How a Zeeman field on H polarizes the rest of HOO⁻

HOO⁻ lies in the yz plane, with z pointing from O to O′ and H on the +y side. It has O–H = 0.97 Å, O–O′ = 1.52 Å and ∠HOO′ = 98°. Ĥ is the Coulomb Hamiltonian of 14 electrons (4 more are frozen) in 9 orbitals: 3a′² 4a′² 5a′² 1a″² 6a′² 7a′² 2a″² of Hartree–Fock (RHF) in aug-cc-pVDZ, and the 2 virtual combinations closest to the STO-3G space. Its rounded integrals define a finite-basis problem, not the continuum one. Energies are in Eh, with totals counted from E(RHF) = −150.183 Eh. The Fock levels are 3a′ −1.101 (63% on O), 4a′ −0.831 (70% on O′), 5a′ −0.388 (69% on O), 1a″ −0.283 (72% on O), 6a′ −0.251 (60% on O), 7a′ −0.144 (89% on O′), 2a″ −0.118 (72% on O′), 8a′ 0.634 (64% on O′) and 9a′ 0.818 (60% on H). Percentages are uncertified weights of orbitals on atoms and, below, of vectors in excitations i → a of the RHF determinant (only the largest are listed).

ψ is the lowest of 302 ¹A′ states (in Cs), with energy E₀. Let O_b be the valence spin S_z on atom b, in Löwdin-orthogonalized projections of the valence STO-3G functions. Adding −εO_a to Ĥ, where a is H, changes ⟨O_b⟩ by εR_b to first order. Bound R_b, first when b is O′. Bounds are rounded outwards. Widths are taken from the printed bounds; other table entries, intermediate steps and diagnostics use unrounded values.

As an exception, the self-response's ratio to the uncoupled one comes from the printed numbers. Its range is rounded outwards.

R_b = 2⟨f|K⁻¹|g⟩, where K = Ĥ − E₀, and f and g are O_aψ and O_bψ, both triplets. An untimed diagonalization, then verified, supplies ψ and the gap in K ⪰ Δ for each symmetry in which f has a part:
symmetry | states | lowest state | Δ | f consists of | ‖f‖ | ‖g‖ | ⟨f, g⟩
³A′ | 322 | 94% 7a′ → 8a′ | 0.196 | 51% 5a′ → 9a′ and 27% 3a′ → 9a′ | 0.3777 | 0.3935 | 0.0034

For any x and y, with residuals r = f − Kx and s = g − Ky, J = ⟨f, y⟩ + ⟨x, s⟩ is off by ⟨r|K⁻¹|s⟩. As ‖2K⁻¹ − 1/Δ‖ ≤ 1/Δ, R_b lies in 2J + (⟨r, s⟩ ± ‖r‖‖s‖)/Δ (Barnsley–Robinson). With x = y = 0 this is (0.003380 ± 0.3777×0.3935)/0.196 ≈ [−0.75, 0.78]. Taking x = f/ω, with f's mean excitation energy ω = 0.761, and y likewise, gives 0.0278 + (−0.002185 ± 0.1537×0.2301)/0.196 ≈ [−0.17, 0.20]. Later rows make J stationary in larger spaces: the span of O_cψ over all atoms c, or excitations of the determinant. Widths are relative to the uncertified R_b = 0.0300.
x and y | dimension | ms | 2J | centre shift | ± | R_b | relative width | R_a
x = y = 0 | 0 | 1 | 0 | 0.017 | 0.758 | [−0.75, 0.78] | 5100% | [0.00, 1.46]
x ∝ f, y ∝ g | 1 | 1 | 0.028 | −0.011 | 0.18 | [−0.17, 0.20] | 1230% | [0.37, 0.62]
span of all O_cψ | 2 | 1 | 0.028 | −0.0004 | 0.179 | [−0.16, 0.21] | 1230% | [0.37, 0.62]
singles | 10 | 2 | 0.024 | 0.035 | 0.27 | [−0.22, 0.33] | 1830% | [0.38, 0.80]
up to doubles | 72 | 2 | 0.022 | 0.04 | 0.246 | [−0.19, 0.31] | 1670% | [0.38, 0.78]
up to triples | 222 | 4 | 0.02998 | 0.00009 | 0.00087 | [0.0291, 0.0310] | 6.3% | [0.42500, 0.42578]

For all atoms, beside the uncertified sum over uncoupled RHF orbitals:
b | bonds from H | ⟨f, g⟩ | uncoupled | x ∝ f, y ∝ g | span of all O_cψ | up to triples | first of all the trial spaces to fix the sign
H | 0 | 0.1427 | 0.171 | [0.37, 0.62] | [0.37, 0.62] | [0.42500, 0.42578] | x ∝ f, y ∝ g
O | 1 | −0.1461 | −0.169 | [−0.80, −0.31] | [−0.74, −0.30] | [−0.4565, −0.4544] | x ∝ f, y ∝ g
O′ | 2 | 0.0034 | −0.002 | [−0.17, 0.20] | [−0.16, 0.21] | [0.0291, 0.0310] | up to triples

The signs provably alternate with the number of bonds. The uncoupled estimate has the wrong sign at O′. By the best bounds on R_a, the self-response is 2.48 to 2.49 times the uncoupled one.